The order of the low levels of CH⁵⁺ at R = 0.5 bohr

Two electrons move in the continuum around fixed nuclei: C and H are a distance R apart, where R = 0.5. In atomic units Ĥ = h₁ + h₂ + 1/r₁₂, with h = −∇²/2 − 6/r_C − 1/r_H. Energies omit the nuclear repulsion, 6/0.5 = 12. The point group is C∞v, of whose rotations about the z axis only multiples of 45° are used to sort the states. Levels are numbered 1¹Σ⁺, 2¹Σ⁺, … in each sector. How much of their order can be proved?

Bounds are rounded outwards (lower ones down, upper ones up). Gaps come from the printed numbers.

The states of h below −1.29 are counted by the eigenvalues above 1 of its Birman–Schwinger kernel. Expanding that in 1300 Sturmians, with a bound on the rest, shows that eigenvalue number 31 is at most 0.881, so there are only 30: 10×σ + 6×π + 3×δ + φ. Gaussian orbitals |i⟩ approximate those, and 3×π + 5×σ + δ more allow for correlation. Bounds on their residuals prove h ≥ Σ eᵢ|i⟩⟨i| − 1.29(1 − P), where P projects on all 43. These are the main ones used below, with their radius about the centre of charge, their mean inverse distance from each kind of centre (which shows where they sit) and their e:

orbital | √⟨r²⟩ | ⟨1/r_C⟩ | ⟨1/r_H⟩ | e
1σ | 0.293 | 6.00 | 2.04 | −20.011
2σ | 0.769 | 1.79 | 2.35 | −6.573
1π | 0.833 | 1.62 | 1.32 | −5.765
3σ | 1.01 | 1.58 | 0.98 | −5.448
4σ | 1.9 | 0.78 | 0.91 | −2.829
5σ | 1.6 | 0.81 | 0.86 | −2.784
2π | 1.6 | 0.78 | 0.80 | −2.740
1δ | 1.6 | 0.76 | 0.72 | −2.677
3π | 2.0 | 0.74 | 0.65 | −2.617
6σ | 2.2 | 0.72 | 0.53 | −2.511

Without repulsion a configuration has its bare energy, the sum of its e. A state with an electron outside P is only known to lie above −20.011 − 1.29 = −21.301, a ceiling on every bound from these orbitals. Bazley's projection restores part of the repulsion: by Cauchy–Schwarz, 1/r₁₂ is at least the operator that is (Q r₁₂ Q)⁻¹ on a set Q of configurations and 0 elsewhere, so that replacement lowers every level. Here Q holds all 1849 products, and the true Ĥ in the same space gives upper bounds (27 s). Each gap is relative to the level's distance below the one-electron ion at −20.008.

level | leading configuration (uncertified) | its bare energy | lower | upper | gap
1¹Σ⁺ | (1σ)² 99% | −20.011 − 20.011 = −40.022 | −36.646 | −36.404 | 1.5%
1³Σ⁺ | 1σ 2σ 98% | −20.011 − 6.573 = −26.584 | −25.176 | −25.157 | 0.37%
2¹Σ⁺ | 1σ 2σ 96% | −20.011 − 6.573 = −26.584 | −24.951 | −24.883 | 1.4%
1³Π | 1σ 1π 98% | −20.011 − 5.765 = −25.776 | −24.408 | −24.389 | 0.43%
2³Σ⁺ | 1σ 3σ 97% | −20.011 − 5.448 = −25.459 | −24.277 | −24.263 | 0.33%
1¹Π | 1σ 1π 96% | −20.011 − 5.765 = −25.776 | −24.266 | −24.220 | 1.1%
3¹Σ⁺ | 1σ 3σ 96% | −20.011 − 5.448 = −25.459 | −24.113 | −24.066 | 1.2%
3³Σ⁺ | 1σ 4σ 92% | −20.011 − 2.829 = −22.840 | −22.181 | −22.162 | 0.88%
4¹Σ⁺ | 1σ 4σ 92% | −20.011 − 2.829 = −22.840 | −22.132 | −22.096 | 1.7%
4³Σ⁺ | 1σ 5σ 93% | −20.011 − 2.784 = −22.795 | −22.066 | −22.039 | 1.3%
5¹Σ⁺ | 1σ 5σ 95% | −20.011 − 2.784 = −22.795 | −22.062 | −22.032 | 1.5%
2³Π | 1σ 2π 93% | −20.011 − 2.740 = −22.751 | −22.041 | −22.017 | 1.2%
2¹Π | 1σ 2π 95% | −20.011 − 2.740 = −22.751 | −22.036 | −22.009 | 1.3%
1³Δ | 1σ 1δ 96% | −20.011 − 2.677 = −22.688 | −21.996 | −21.971 | 1.3%
1¹Δ | 1σ 1δ 95% | −20.011 − 2.677 = −22.688 | −21.994 | −21.969 | 1.3%
3³Π | 1σ 3π 92% | −20.011 − 2.617 = −22.628 | −21.980 | −21.962 | 0.92%
3¹Π | 1σ 3π 90% | −20.011 − 2.617 = −22.628 | −21.945 | −21.916 | 1.5%
5³Σ⁺ | 1σ 6σ 94% | −20.011 − 2.511 = −22.522 | −21.933 | −21.916 | 0.89%

The same calculation puts every other level at −21.890 or above, so exactly 5·1 + 4·2 + 5·3 + 4·6 = 52 states lie lower, counting each level's spin and spatial degeneracy. The proved order is 1¹Σ⁺ < 1³Σ⁺ < 2¹Σ⁺ < 1³Π < {2³Σ⁺, 1¹Π} < 3¹Σ⁺ < 3³Σ⁺ < 4¹Σ⁺ < {4³Σ⁺, 5¹Σ⁺, 2³Π, 2¹Π} < {1³Δ, 1¹Δ, 3³Π} < {3¹Π, 5³Σ⁺}, with chains of overlapping enclosures in braces. Within braces, 4³Σ⁺ lies below 2¹Π.

Separate Temple–Lehmann bounds with correlated Gaussians narrow 1¹Σ⁺ to [−36.4134696, −36.4134492], 1³Σ⁺ to [−25.16119, −25.16016] and 1³Π to [−24.39270, −24.39126].

Where one configuration makes up at least half of both a triplet and a singlet of the same symmetry, the best of these enclosures test Hund's rule. The means are those of the pure configuration in each spin:

configuration | levels | ⟨r₁₂⟩ | ⟨1/r₁₂⟩ | singlet − triplet | lower level
1σ 2σ | 1³Σ⁺, 2¹Σ⁺ | 0.805, 0.750 | 1.48, 1.82 | [0.20916, 0.27819] | triplet
1σ 1π | 1³Π, 1¹Π | 0.833, 0.782 | 1.45, 1.69 | [0.12526, 0.17270] | triplet
1σ 3σ | 2³Σ⁺, 3¹Σ⁺ | 0.964, 0.942 | 1.23, 1.50 | [0.150, 0.211] | triplet
1σ 4σ | 3³Σ⁺, 4¹Σ⁺ | 1.78, 1.78 | 0.708, 0.778 | [0.030, 0.085] | triplet
1σ 5σ | 4³Σ⁺, 5¹Σ⁺ | 1.51, 1.51 | 0.794, 0.811 | [−0.023, 0.034] | undecided
1σ 2π | 2³Π, 2¹Π | 1.53, 1.53 | 0.775, 0.786 | [−0.019, 0.032] | undecided
1σ 1δ | 1³Δ, 1¹Δ | 1.55, 1.55 | 0.755, 0.760 | [−0.023, 0.027] | undecided
1σ 3π | 3³Π, 3¹Π | 1.87, 1.86 | 0.693, 0.754 | [0.017, 0.064] | triplet